A trapped particle with a non-parabolic dispersion

(a) A particle in four dimensions has the energy K + 4r², with ħ = 1 and K = √(1 + p²) − 24/√(1 + p²), where p is the size of its momentum. Enclose its lowest level with angular momentum ℓ = 1, written 4E₀.
(b) As in (a), with K = 16√(1 + p²) − 24/√(1 + p²).
(c) As in (a), with K = 36√(1 + p²) − 24/√(1 + p²).

Bounds are rounded outwards (lower ones down, upper ones up). Gaps and percentages come from the rounded numbers as printed.

(a) In momentum space the trap acts as the kinetic energy and K as the potential. Renaming p as r and dividing by 4 gives H = −∇² + V. Here V = (1/4)√(1 + r²) − 6/√(1 + r²). Writing ψ = rYf(r), with Y a spherical harmonic, makes f a radial function in 6 dimensions, with ∇²f = f″ + 5f′/r and weight r⁵. Put y = 1/√(1 + r²) ∈ (0, 1], so that y′ = −ry³, r² = 1/y² − 1 and V = 1/(4y) − 6y.

For real W(r), integrating ‖f′ + Wf‖² by parts gives H = A†A + U, with A = d/dr + W and U = V + div W − W², where div W = W′ + 5W/r. As A†A ≥ 0, E₀ ≥ inf U, and a number lies under U if the difference can be written with no negative term.

With W = ary, U = 1/(4y) − a² + (5a − 6)y + a²y² + ay³, and inf U is largest near a = 1.19. For W = 6ry/5,
  div W = 6y + 6y³/5 and W² = 36/25 − 36y²/25
  U = 1/(4y) − 36/25 + 36y²/25 + 6y³/5
  y(U + 51/100) = 1/4 − 93y/100 + 36y³/25 + 6y⁴/5 = (6/5)(y² + 3y/5 − 3/8)² + (117/250)(y − 5/12)² ≥ 0
so E₀ ≥ −51/100 = −0.51.

Upper bound. The mean energy of any trial state is at least E₀. Take f = φ = y⁴, so that f′/φ = −4ry². Averaging over the normalized φ², ⟨yⁿ⁺²⟩/⟨yⁿ⟩ = (n + 2)/(n + 8) and ⟨y⟩ = 16/35 (a ratio of beta functions), so ⟨1/y⟩ = 16/5, ⟨y⟩ = 16/35, ⟨y²⟩ = 1/4 and ⟨y⁴⟩ = 1/10. Then
  kinetic = ⟨16y² − 16y⁴⟩ = 4 − 8/5 = 12/5
  potential = ⟨1/(4y) − 6y⟩ = 4/5 − 96/35 = −68/35
and E₀ ≤ 12/5 − 68/35 = 16/35 < 0.46.

So −0.51 ≤ E₀ ≤ 0.46, a gap of 18% of the height above the bottom of the well (5.35). Numerically (uncertified) E₀ ≈ −0.399. On the same scale the lower bound misses it by 2.1%, and the upper by 16%.

(b) Here V = 4√(1 + r²) − 6/√(1 + r²). Put y = 1/√(1 + r²) ∈ (0, 1], so that y′ = −ry³, r² = 1/y² − 1 and V = 4/y − 6y.

With W = ary, U = 4/y − a² + (5a − 6)y + a²y² + ay³, and inf U is largest near a = 2.20. For W = 2ry,
  div W = 10y + 2y³ and W² = 4 − 4y²
  U = 4/y − 4 + 4y + 4y² + 2y³
  y(U − 83/12) = 4 − 131y/12 + 4y² + 4y³ + 2y⁴ = 2(y² + y − 1)² + 6(y − 83/144)² + 23/3456 ≥ 0
so E₀ ≥ 83/12 > 6.91.

With W = r(ay + by²), U = 4/y − a² + (−2ab + 5a − 6)y + (a² − b² + 4b)y² + (2ab + a)y³ + (b² + 2b)y⁴, and inf U is largest near a = 3.08 and b = −1.53. For W = r(63y/20 − 8y²/5),
  div W = 63y/4 − 32y²/5 + 63y³/20 − 16y⁴/5 and W² = 3969/400 − 252y/25 − 589y²/80 + 252y³/25 − 64y⁴/25
  U = 4/y − 3969/400 + 1983y/100 + 77y²/80 − 693y³/100 − 16y⁴/25
  y(U − 73/10) = 4 − 6889y/400 + 1983y²/100 + 77y³/80 − 693y⁴/100 − 16y⁵/25 = (1 − y)[y(y − 1/2)²(821/100 + 16y/25) + (5863/400)(y − 235/451)² + 147/7216] ≥ 0
so E₀ ≥ 73/10 = 7.3.

Upper bound. Take f = φ = y⁵, so that f′/φ = −5ry². Averaging over the normalized φ², ⟨yⁿ⁺²⟩/⟨yⁿ⟩ = (n + 4)/(n + 10) and ⟨y⟩ = 64/105 (a ratio of beta functions), so ⟨1/y⟩ = 64/35, ⟨y⟩ = 64/105, ⟨y²⟩ = 2/5 and ⟨y⁴⟩ = 1/5. Then
  kinetic = ⟨25y² − 25y⁴⟩ = 10 − 5 = 5
  potential = ⟨4/y − 6y⟩ = 256/35 − 128/35 = 128/35
and E₀ ≤ 5 + 128/35 = 303/35 < 8.66.

So 7.30 ≤ E₀ ≤ 8.66, a gap of 14% of the height above the bottom of the well (9.51). Numerically (uncertified) E₀ ≈ 7.511. On the same scale the lower bounds 6.91 and 7.30 miss it by 6.3% and 2.2%, and the upper by 12%.

(c) Here V = 9√(1 + r²) − 6/√(1 + r²). Put y = 1/√(1 + r²) ∈ (0, 1], so that y′ = −ry³, r² = 1/y² − 1 and V = 9/y − 6y.

With W = ary, U = 9/y − a² + (5a − 6)y + a²y² + ay³, and inf U is largest near a = 2.87. For W = 3ry,
  div W = 15y + 3y³ and W² = 9 − 9y²
  U = 9/y − 9 + 9y + 9y² + 3y³
  y(U − 61/4) = 9 − 97y/4 + 9y² + 9y³ + 3y⁴ = y(y − 3/5)²(63/5 + 3y) + (576/25)(y − 5/8)² + 7y/500 ≥ 0
so E₀ ≥ 61/4 = 15.25.

With W = r(ay + by²), U = 9/y − a² + (−2ab + 5a − 6)y + (a² − b² + 4b)y² + (2ab + a)y³ + (b² + 2b)y⁴, and inf U is largest near a = 4.27 and b = −2.14. For W = r(25y/6 − 2y²),
  div W = 125y/6 − 8y² + 25y³/6 − 4y⁴ and W² = 625/36 − 50y/3 − 481y²/36 + 50y³/3 − 4y⁴
  U = 9/y − 625/36 + 63y/2 + 193y²/36 − 25y³/2
  y(U − 63/4) = 9 − 298y/9 + 63y²/2 + 193y³/36 − 25y⁴/2 = (y − 3/5)²[(1 − y)(797/36 + 25y/2) + 43/2160] + (4913/2160)(y − 57/85)² ≥ 0
so E₀ ≥ 63/4 = 15.75.

Upper bound. Take f = φ = y⁶, so that f′/φ = −6ry². Averaging over the normalized φ², ⟨yⁿ⁺²⟩/⟨yⁿ⟩ = (n + 6)/(n + 12) and ⟨y⟩ = 160/231 (a ratio of beta functions), so ⟨1/y⟩ = 32/21, ⟨y⟩ = 160/231, ⟨y²⟩ = 1/2 and ⟨y⁴⟩ = 2/7. Then
  kinetic = ⟨36y² − 36y⁴⟩ = 18 − 72/7 = 54/7
  potential = ⟨9/y − 6y⟩ = 96/7 − 320/77 = 736/77
and E₀ ≤ 54/7 + 736/77 = 190/11 < 17.28.

So 15.75 ≤ E₀ ≤ 17.28, a gap of 12% of the height above the bottom of the well (13.0). Numerically (uncertified) E₀ ≈ 16.017. On the same scale the lower bounds 15.25 and 15.75 miss it by 5.9% and 2.1%, and the upper by 9.7%.